A particle in a polyiamond of 18 triangles

·· ·· ·· ·· ▲A ··
▼B ▲C ▼D ▲E ▼F ▲G
·· ▼H ▲I ▼J ▲K ··
▼L ▲M ▼N ·· ▼O ▲P
▲Q ▼R ·· ·· ·· ··

These equilateral triangles of side 1 are joined along their common edges. Bound the lowest eigenvalue λ₁ of the continuum −∇² with hard walls. Is the uncorrected Crouzeix–Raviart level a lower bound?

Bounds are rounded outwards (lower ones down, upper ones up), and the tabulated levels μ are rounded down. Gaps and percentages come from the printed numbers.

The area is 9√3/2, so Faber–Krahn gives λ₁ ≥ 2.331. Along the three lattice directions, chord lengths ℓ are at most (5, 3, 3) in E; (5, 3, 2) in F, I, J and N; (3, 3, 2) in C and D. Each chord costs at least π²/ℓ², |∇ψ|² is 2/3 of the three squared derivatives' sum, and no triangle, listed or not, has a smaller Σ1/ℓ² than the first, so λ₁ ≥ (2π²/3)(1/25 + 1/9 + 1/9) ≥ 1.725.

Crouzeix–Raviart functions are linear on each triangle and match only at edge midpoints. Their lowest level μ obeys μu = 16u − 4s, where s sums u over the other edges of an edge's two triangles. By Collatz–Wielandt, the largest s/u for any positive u on the 18 inner edges bounds μ from below:

edge | u | s | s/u ≤
AF | 32 | 68 + 32 = 100 | 3.125
BC | 25 | 40 + 38 = 78 | 3.120
CD | 40 | 25 + 38 + 62 = 125 | 3.125
CH | 38 | 25 + 40 + 54 = 119 | 3.132
DE | 62 | 40 + 68 + 86 = 194 | 3.130
EF | 68 | 32 + 62 + 86 + 32 = 212 | 3.118
EJ | 86 | 62 + 68 + 80 + 60 = 270 | 3.140
FG | 32 | 32 + 68 = 100 | 3.125
HI | 54 | 38 + 80 + 51 = 169 | 3.130
IJ | 80 | 86 + 54 + 51 + 60 = 251 | 3.138
IN | 51 | 54 + 80 + 25 = 159 | 3.118
JK | 60 | 86 + 80 + 22 = 188 | 3.134
KO | 22 | 60 + 8 = 68 | 3.091
LM | 13 | 25 + 14 = 39 | 3.000
MN | 25 | 51 + 13 + 14 = 78 | 3.120
MR | 14 | 13 + 25 + 5 = 43 | 3.072
OP | 8 | 22 | 2.750
QR | 5 | 14 | 2.800

So μ ≥ 16 − 4×135/43 = 148/43, from EJ. Liu's bound 1/λ₁ ≤ 1/μ + (0.1893h)² allows for what such functions miss on triangles of side h. With h = 1 it gives λ₁ ≥ 3.063. From above, take a continuous piecewise linear ψ with these values on the lattice with h = 1/2, where dots lie on the wall:

                     ·
                   ·   ·
 ·   ·   ·   ·   ·   3   ·
   ·   6  12  13   8   3   ·
     ·  12  19  15   ·   ·   ·
       ·  13  15   8   ·
 ·   ·   ·   7   ·   2   ·
   ·   1   2   ·   ·   0   ·
     ·   1   ·       ·   ·   ·
   ·   0   ·
 ·   ·   ·

With Σψ² = 1678 and Σψψ′ = 3487 over neighbouring pairs, λ₁ ≤ 32(5034 − 3487)/(5034 + 3487) ≤ 5.810. On finer meshes, the same two methods give:

h | edges | μ | lower | upper | gap/upper | time
1/2 | 90 | 4.346 | 4.183 | 5.800 | 28% | 6 ms
1/4 | 396 | 4.6848 | 4.636 | 5.201 | 11% | 10 ms
1/8 | 1656 | 4.817 | 4.804 | 5.015 | 4.2% | 20 ms
1/16 | 6768 | 4.8702 | 4.8668 | 4.9492 | 1.7% | 0.2 s (also bounding λ₂ to λ₅)

Given λ₂ ≥ 9.99 from the last mesh, Lehmann–Goerisch with 2009 quartic functions narrows this to 4.90749 ≤ λ₁ ≤ 4.90786.

At h = 1, μ ≈ 3.487. With λ₁ ≈ 4.9077, and from h = 1 to 1/16, μ/λ₁ − 1 is −29%, −11%, −4.5%, −1.8% and −0.76%. So μ isn't seen to exceed λ₁ on these meshes, though only Liu's term guarantees a bound. That term accounts for 22% of the slack at h = 1/2 and 8.3% at 1/16.